Effective mass along ∇z from the ground state's density, in a hexagonal lattice with space group P6/mmm

In the infinite continuum, H = −∇² + (∇²√ρ)/√ρ has ground state √ρ, where

ρ = 1 + 0.3 C₁ + 0.2 C₂
C₁ = cos z
C₂ = [cos x + cos y + cos(x − y)] cos z

The coordinates are the phases of the reciprocal basis vectors, in which ∇² = ∂x² + ∂x∂y + ∂y² + 1.5∂z². For small k along ∇z the lowest band is φ|k|². Bound φ = m/m*, which is also a mean-field condensate's superfluid fraction at this density.

Bounds are rounded outwards (lower ones down, upper ones up). Percentages come from the printed numbers.

For periodic u, the state √ρ exp(iκ(z + u)) has energy κ²J, where J = ⟨ρ|∇(z + u)|²⟩ is a mean over the cell. The best u is exact to order κ², so φ = min J/1.5. Term by term, 0.1 ≤ ρ ≤ 1.9, so φ ≥ 0.1. By Cauchy–Schwarz, any conserved current also gives a lower bound. A uniform one gives φ ≥ 1/⟨1/ρ⟩ ≥ 0.88, and straight streamlines (Leggett) the mean of each line's harmonic mean, φ ≥ 0.91. At fixed z, ρ averages to 1 + 0.3 cos z, so the best u(z) gives the harmonic mean of that, φ ≤ 0.954.

Any u has a residual r = ∇·ρ∇(z + u), and correcting it would lower J by exactly ⟨r (−∇·ρ∇)⁻¹ r⟩. Replacing ρ there by its extremes puts the minimum between J − R/0.1 and J − R/1.9, where R = ⟨r (−∇²)⁻¹ r⟩. These six waves are needed, with −∇²f = tf:

wave | t | mean square
f₁ = sin z | 1.5 | 1/2
f₂ = [cos x + cos y + cos(x − y)] sin z | 2.5 | 3/4
f₃ = sin 2z | 6 | 1/2
f₄ = [cos x + cos y + cos(x − y)] sin 2z | 7 | 3/4
f₅ = [cos(2x − y) + cos(x − 2y) + cos(x + y)] sin 2z | 9 | 3/4
f₆ = [cos 2x + cos 2y + cos(2x − 2y)] sin 2z | 10 | 3/4

∇z·∇C₁ = −1.5 f₁ and ∇z·∇C₂ = −1.5 f₂. So u = 0 has r = −0.45 f₁ − 0.3 f₂ and R = 0.45²×(1/2)/1.5 + 0.3²×(3/4)/2.5 ≈ 0.09450, giving 0.370 ≤ φ ≤ 0.967, which gains nothing from below. Next vary u in f₁ and f₂.

−∇·(C₁∇f₁) = (3/2) f₃
−∇·(C₂∇f₁) = (3/2) f₄
−∇·(C₁∇f₂) = 2 f₄
−∇·(C₂∇f₂) = (9/4) f₃ + (7/4) f₄ + (9/4) f₅ + (5/4) f₆

With coefficients c₁ and c₂, J = 1.5 + 0.45 c₁ + 0.45 c₂ + 0.75 c₁² + 1.875 c₂². Near its minimum, u = −0.3 f₁ − 0.12 f₂ has J ≈ 1.4055 and
r = 0.189 f₃ + 0.204 f₄ + 0.054 f₅ + 0.03 f₆.
Then R ≈ 0.00775 (58% from f₄, 38% from f₃, 3.1% from f₅ and the rest from f₆), so 0.885 ≤ φ ≤ 0.935. The best u has the symmetry of ∇z·∇ρ, and all such waves up to a cutoff give:

symmetrized waves in u | J/1.5 ≤ | φ ≥ | φ ≤ | width/(1 − φ) | time
2 with t ≤ 2.5 | 0.938 | 0.885 | 0.935 | 71% | 0.9 ms
5 with t ≤ 6 | 0.935 | 0.900 | 0.934 | 48% | 0.8 ms
11 with t ≤ 13 | 0.9312 | 0.9227 | 0.9308 | 12% | 5 ms
26 with t ≤ 22.5 | 0.9302 | 0.9282 | 0.9301 | 2.7% | 1 ms
58 with t ≤ 40.5 | 0.92989 | 0.92967 | 0.92988 | 0.30% | 2 ms
129 with t ≤ 73.5 | 0.929855 | 0.929813 | 0.929853 | 0.057% | 8 ms
286 with t ≤ 128.5 | 0.9298469 | 0.9298447 | 0.9298468 | 0.0030% | 30 ms

So 1.0754459 ≤ m*/m ≤ 1.0754485. Second order in ρ − 1 gives 1 − 0.09450/1.5, which is provably too high, by about 10% of 1 − φ. Along ∇x, φ lies in [0.9934, 0.9935], so that direction is lighter.

Changing the modulation gives:

ρ | second order | certified φ
1 + 0.15 C₁ + 0.1 C₂ | 0.9843 | [0.9839, 0.9840]
1 + 0.2 C₂ | 0.9820 | [0.9814, 0.9815]
1 + 0.3 C₁ | 0.9550 | [0.9539, 0.9540]